Casimir bounds for spins 1 and 2 on a polyhedron of 13 triangles, 3 pentagons and 1 hexagon

Sites 1, 2, 3, 4, 6…10, 12, 14, 15 have spin s = 2; sites 5, 11, 13 have spin s = 1. H = Σ J Sᵢ·Sⱼ over 30 bonds:
J = 1 on the path 1–2–…–15, 1–3, 1–7, 1–8, 2–4, 2–11, 3–5, 4–11, 5–14, 6–14, 6–15, 7–15, 8–10, 9–12, 9–13, 10–12, 13–15
Bound E₀, the lowest of its 6.6×10⁹ energies, by splitting H into solvable pieces.

Bounds are rounded outwards (lower ones down, upper ones up). Gaps, the slack and its shares come from the printed numbers.

If H is a sum of pieces, E₀ is at least the sum of their lowest eigenvalues. S(A) sums the spins on the sites A, so S(A)² = Σ s(s+1) + 2Σ Sᵢ·Sⱼ. Two such spins of sizes a and b, coupled to c (written a ⊗ b → c), have S(A)·S(B) = [c(c+1) − a(a+1) − b(b+1)]/2. Images are under the 6 symmetries generated by (2 3)(5 11)(6 10)(7 8)(9 15)(12 14) and (1 7 8)(2 6 9)(3 15 10)(4 14 12)(5 13 11).

Minimizing each bond, E₀ ≥ −18×2×(2 + 1) − 12×1×(2 + 1) = −144. That would need S₁·S(2,3,7,8) = −4×6 = −24, below its minimum −18.

A star is a site with some of its neighbours. A linear program shares the couplings among stars:
  0.5 S₁·S(2,3,7,8) ≥ −0.5×2×(8 + 1) = −9; likewise S₇·S(1,6,8,15) and S₈·S(1,7,9,10)
  0.5 S₂·S(1,3,4,11) ≥ −0.5×2×(7 + 1) = −8 [6 images]
  0.5 S₄·S(2,3,5,11) ≥ −0.5×2×(6 + 1) = −7; likewise S₁₂·S(9,10,11,13) and S₁₄·S(5,6,13,15)
  0.5 S₅·S(3,4,6,14) ≥ −0.5×1×(8 + 1) = −4.5; likewise S₁₁·S(2,4,10,12) and S₁₃·S(9,12,14,15)
Pairs in several pieces get their full J: 2×0.5 = 1 on 1–2, 1–7, 2–3, 2–4, 2–11, 4–5 (and pairs equivalent by symmetry). So E₀ ≥ −3×9 − 6×8 − 3×7 − 3×4.5 = −109.5. No weights do better: ⟨Sᵢ·Sⱼ⟩ = −5 on 1–2; −4 on 1–7; −4.5 on 2–3, 2–4; −2 on 2–11; −2.5 on 4–5 (and images) obeys all such inequalities at this energy. But it makes S(1,2,3)² = 18 + 2×(−2×5 − 4.5) = −11, below its minimum 0.

Adding triangles:
  0.5 S(1,2,3)² ≥ 0; likewise S(6,7,15)² and S(8,9,10)²
  0.5 S(1,7,8)² ≥ 0
  0.5 S(2,4,11)² ≥ 0; likewise S(3,4,5)², S(5,6,14)², S(9,12,13)², S(10,11,12)² and S(13,14,15)²
Subtract the squares' s(s+1) terms, 12×6 + 3×2 = 78. So E₀ ≥ −78. Bicliques such as S(1,4)·S(2,3) gain nothing.

S(A)², S(B)² and S(A)·S(B) commute, so mixed pieces are solvable too, bonded or not:
  −(1/57) S(1,7,8)·S(2,6,10) + (1/19) S(1,7,8)² is least at 1 ⊗ 6 → 7: −(1/57)×6 + (1/19)×2 = 0 [6 images]
  (3/19) S₁·S(2,3,7,8) + (1/38) S(2,3,7,8)² is least at 2 ⊗ 6 → 4: (3/19)×(−14) + (1/38)×42 = −21/19 [3 images]
  (1/2) S(1,4)·S(2,3) + (3/8) S(2,3)² is least at 4 ⊗ 3 → 1: (1/2)×(−15) + (3/8)×12 = −3 [3 images]
  (15/38) S₁·S(2,3) + (15/152) S(2,3)² is least at 2 ⊗ 4 → 2: (15/38)×(−10) + (15/152)×20 = −75/38 [3 images]
  S₅·S(3,4) + (1/4) S(3,4)² is least at 1 ⊗ 2 → 1: (−3) + (1/4)×6 = −3/2 [6 images]
Pairs in several pieces get their full J: 1/2 + 15/38 + 3/19 − 3×1/57 = 1 on 1–2; 1/19 − 3×1/57 = 0 on 1–6, 1–9; 2×3/19 + 6×2/19 + 1/19 = 1 on 1–7; 3/4 + 15/76 + 1/19 = 1 on 2–3; 2×1/2 = 1 on 2–4 (and pairs equivalent by symmetry). Subtract the squares' s(s+1) terms, (135/19)×6 = 810/19. So E₀ ≥ −3×21/19 − 3×3 − 3×75/38 − 6×3/2 − 810/19 = −2655/38.

Any state's mean energy bounds E₀ from above. A collinear state with 2, 3, 7, 9, 10, 14 down frustrates 1–8, 2–3, 4–5, 4–11, 5–6, 6–15, 9–10, 11–12, 12–13, 13–15 and gives −14×4 − 6×2 + 6×2 + 4×4 = −40. In a coupled state Sᵢ acts as gᵢS(A) (projection theorem), with g = 1 at first. Joining A to B adds the energy K times the product S(A)·S(B), where K = Σ J gᵢgⱼ over the bonds between them:
  Align S(1,4) to 4: g = 1/2.
  Align S(3,7) to 4: g = 1/2.
  Align S(5,15) to 3: g = 1/3 for s = 1 and 2/3 for s = 2.
  Align S(6,13) to 3: g = 1/3 for s = 1 and 2/3 for s = 2.
  Align S(8,12) to 4: g = 1/2.
  S₁₀ with S₁₁, 2 ⊗ 1 → 1: product (2 − 6 − 2)/2 = −3, K = 1, energy −3; g scales by (6 − 3)/2 = 3/2 and −1/2.
  S₉ with S(10,11), 2 ⊗ 1 → 3: product (12 − 6 − 2)/2 = 2, K = 1×(3/2) = 1.5, energy 3; g scales by (6 + 2)/12 = 2/3 and 1/3.
  S(1,4) with S₂, 4 ⊗ 2 → 2: product (6 − 20 − 6)/2 = −10, K = 2×1×(1/2) = 1, energy −10; g scales by (20 − 10)/6 = 5/3 and −2/3.
  S(8,12) with S(9,10,11), 4 ⊗ 3 → 1: product (2 − 20 − 12)/2 = −15, K = 2×1×(1/2)×(2/3) + 2×1×(1/2)×(1/2) + 1×(−1/6)×(1/2) = 13/12, energy −16.25; g scales by (20 − 15)/2 = 5/2 and −3/2.
  S(1,2,4) with S(8…12), 2 ⊗ 1 → 2: product (6 − 6 − 2)/2 = −1, K = 1×(5/6)×(5/4) + 1×(−2/3)×(1/4) + 1×(1/4)×(5/6) = 13/12, energy −13/12; g scales by (6 − 1)/6 = 5/6 and 1/6.
  S(1,2,4,8…12) with S(3,7), 2 ⊗ 4 → 2: product (6 − 6 − 20)/2 = −10, K = 3×1×(1/2)×(25/36) + 1×(−5/9)×(1/2) + 1×(5/24)×(1/2) = 125/144, energy −625/72; g scales by (6 − 10)/6 = −2/3 and 5/3.
  S(1,2,3,4,7…12) with S₁₄, 2 ⊗ 2 → 4: product (20 − 6 − 6)/2 = 4, K = 0, energy 0; g scales by 1/2 and 1/2.
  S(1,2,3,4,7…12,14) with S(5,15), 4 ⊗ 3 → 3: product (12 − 20 − 12)/2 = −10, K = 1×(1/3)×(5/12) + 1×(−25/108)×(1/3) + 1×(5/12)×(2/3) + 1×(1/3)×(1/2) + 1×(1/2)×(2/3) = 68/81, energy −680/81; g scales by (20 − 10)/12 = 5/6 and 1/6.
  S(1…5,7…12,14,15) with S(6,13), 3 ⊗ 3 → 0: product (0 − 12 − 12)/2 = −12, K = 1027/1296, energy −1027/108.
So E₀ ≤ −3 + 3 − 10 − 16.25 − 13/12 − 625/72 − 680/81 − 1027/108 < −53.918, with S = 0.

method | certified E₀ | relative gap to −60.229
30 bonds | ≥ −144.000 | 139%
+ 165 stars | ≥ −109.500 | 82%
+ 13 triangles | ≥ −78.000 | 30%
+ 9 bicliques | ≥ −78.000 | 30%
21 pieces as above | ≥ −69.869 | 16%
best mixed pieces found on pairs, ≤ 6 connected sites, stars or bicliques (0.3 s) | ≥ −67.422 | 12%
SDP, ⟨O†O⟩ ≥ 0 for O linear in the spins (22 moments, <0.1 s) | ≥ −75.908 | 26%
SDP, O quadratic (996 moments, 1 s) | ≥ −62.357 | 3.5%
collinear | ≤ −40.000 | 34%
coupled | ≤ −53.918 | 10%
matrix-product state (80 multiplets kept, S = 0, 3 s) | ≤ −60.229 | 0

Uncertified ⟨Sᵢ·Sⱼ⟩, averaged over images, in the matrix-product state (coupled state in brackets): −3.37 (−3.80) on 1–2, −2.23 (−1.85) on 1–7, −0.32 (1.63) on 2–3, −3.41 (−3.98) on 2–4, −0.89 (−0.88) on 2–11, −1.08 (−0.21) on 4–5. The last split's slack, −60.229 + 69.869 = 9.64, divides among its pieces by how far their means in that state (from unrounded correlations) exceed their minima:
piece | mean | minimum | share with images
S₅·S(3,4) + 0.25 S(3,4)² | −0.684 | −1.5 | 51%
−(1/57) S(1,7,8)·S(2,6,10) + (1/19) S(1,7,8)² | 0.29 | 0 | 18%
0.5 S(1,4)·S(2,3) + 0.375 S(2,3)² | −2.53 | −3 | 15%
(15/38) S₁·S(2,3) + (15/152) S(2,3)² | −1.54 | −75/38 | 13%
(3/19) S₁·S(2,3,7,8) + (1/38) S(2,3,7,8)² | −1.014 | −21/19 | 3%